The one-dimensional soft-Coulomb model of H₄⁺

Three electrons on a continuous line repel by w(r) = 1/√(r² + 0.5625), in atomic units. Fixed nuclei of charges 1, 1, 1 and 1 at x = −2.25, −0.75, 0.75 and 2.25 attract each with v(x) = −1/√((x + 2.25)² + 0.5625) − 1/√((x + 0.75)² + 0.5625) − 1/√((x − 0.75)² + 0.5625) − 1/√((x − 2.25)² + 0.5625). E is the lowest doublet, and E′ the lowest quartet. Nuclear repulsion is not included.

Bounds, including those on v, orbital energies and Onsager's cost, are rounded outwards (lower ones down, upper ones up). Gaps and the percentage recovered come from the printed numbers.

Cutting the line at ±10 with Neumann conditions can only lower E, and v ≥ −0.411 outside. With one, two or three electrons out there, their repulsion dropped and the rest bounded as below, the energy is at least −4.523 − 0.411 = −4.934, −2.610 − 2 × 0.411 = −3.432 or −3 × 0.411 = −1.233. So a lower bound for |x| < 10 holds on the whole line, up to −4.934.

At the nuclei, v(0.75) = −1/√9.5625 − 1/√2.8125 − 4/3 − 1/√2.8125 = −2.849 and v(2.25) = −1/√20.8125 − 1/√9.5625 − 1/√2.8125 − 4/3 = −2.472. Inside the cuts, orbitals 1 to 5 have energies of at least −2.610, −2.189, −1.720, −1.250, −0.864. Dropping w gives E ≥ −2 × 2.610 − 2.189 = −7.409.

Onsager: w is positive definite, so the three electrons with countercharges 0.6, 0.7, 0.7 and 0.6 at −2.25, −0.75, 0.75 and 2.25 have energy ≥ 0, self-terms included. In place of their repulsion, v becomes −0.4/√((x + 2.25)² + 0.5625) − 0.3/√((x + 0.75)² + 0.5625) − 0.3/√((x − 0.75)² + 0.5625) − 0.4/√((x − 2.25)² + 0.5625), at a cost of ½(3 + 0.6² + 0.7² + 0.7² + 0.6²)w(0) + 1.33w(1.5) + 0.84w(3) + 0.36w(4.5) ≤ 4.277. The new levels inside the cuts give E ≥ −2 × 0.836 − 0.609 − 4.277 = −6.558, recovering 50% of w's effect (about 1.71).

A preliminary trial state gives E ≤ −5.69. Bazley's inequality w ≥ P[P(w + c)⁻¹P]⁻¹P − c holds for any projection P and shift c > 0. If P keeps the orbital products with energy under the cutoff −5.69 + 3c, all others stay at or above −5.69, and a finite matrix gives the bound. Projected singly, the pairs in the orbitals (1,1,2), even or odd under exchange, would trade means for harmonic means:
pair | number | ⟨w⟩ | 1/⟨1/(w + 0.2)⟩ − 0.2
(1,1) even | 1 | 0.808 | 0.693
(1,2) odd | 1.5 | 0.642 − 0.187 ≈ 0.455 | 0.410
(1,2) even | 0.5 | 0.642 + 0.187 ≈ 0.829 | 0.717
First order is about −7.409 + 0.808 + 1.5 × 0.455 + 0.5 × 0.829 ≈ −5.504. The cutoff −5.09 keeps 37 doublets and gives −5.711. The best trial state's main configurations in the first eight orbitals have these uncertified weights.
orbitals | energy | in that matrix's lowest state | in the best trial state
(1,1,2) | −2 × 2.610 − 2.189 = −7.409 | 0.8283 | 0.8115
(1,2,3) | −2.610 − 2.189 − 1.720 = −6.519 | 0.1129 | 0.1202
(1,1,4) | −2 × 2.610 − 1.250 = −6.470 | 0.0506 | 0.0544
(2,3,3) | −2.189 − 2 × 1.720 = −5.629 | 0.0029 | 0.0037
(1,3,4) | −2.610 − 1.720 − 1.250 = −5.580 | 0.0024 | 0.0034
(2,2,4) | −2 × 2.189 − 1.250 = −5.628 | 0.0015 | 0.0020
(1,2,5) | −2.610 − 2.189 − 0.864 = −5.663 | 0.0010 | 0.0012
all others | – | 0.0004 | 0.0036

Rayleigh–Ritz with walls at ±10 gives upper bounds, and gaps are relative to w's effect, 1.71.
c | cutoff | Neumann states | lower | upper | gap | time
0.2 | −5.09 | 37 | −5.711 | −5.686 | 1.5% | 30 ms
0.5 | −4.19 | 91 | −5.7012 | −5.6927 | 0.50% | 40 ms
1 | −2.69 | 303 | −5.6974 | −5.6948 | 0.15% | 70 ms
2 | 0.31 | 1274 | −5.69588 | −5.69539 | 0.029% | 0.73 s
With fewer states, Neumann cuts at ±4 give −5.747 inside and −5.725 outside, and walls there give −5.645. Neumann cuts at ±6 give −5.697 inside and −5.242 outside, and walls there give −5.694. Altogether −5.69588 ≤ E ≤ −5.69539.

The same method encloses the other state.
state | bound without w (inside the cuts) | main orbitals and weight | lower | upper | minus E
lowest quartet | −6.519 | (1,2,3), 92% | −5.27125 | −5.27112 | [0.42414, 0.42476]

Moving the four nuclei gives:
spacings | nuclear repulsion | that plus E | E′ − E
0.5, 0.5, 0.5 | 3w(0.5) + 2w(1) + w(1.5) = 5.5245 | [−2.0582, −2.0564] | [1.3781, 1.3813]
1, 1, 1 | 3w(1) + 2w(2) + w(3) = 3.6597 | [−2.8895, −2.8874] | [0.81690, 0.81987]
1.5, 1.5, 1.5 | 3w(1.5) + 2w(3) + w(4.5) = 2.654815 | [−3.04107, −3.04057] | [0.42414, 0.42476]
2, 2, 2 | 3w(2) + 2w(4) + w(6) = 2.0613 | [−2.9929, −2.9915] | [0.20670, 0.20860]
3, 3, 3 | 3w(3) + 2w(6) + w(9) = 1.4116 | [−2.80275, −2.80211] | [0.04420, 0.04516]
So along this path the total has a local minimum between (1, 1, 1) and (2, 2, 2).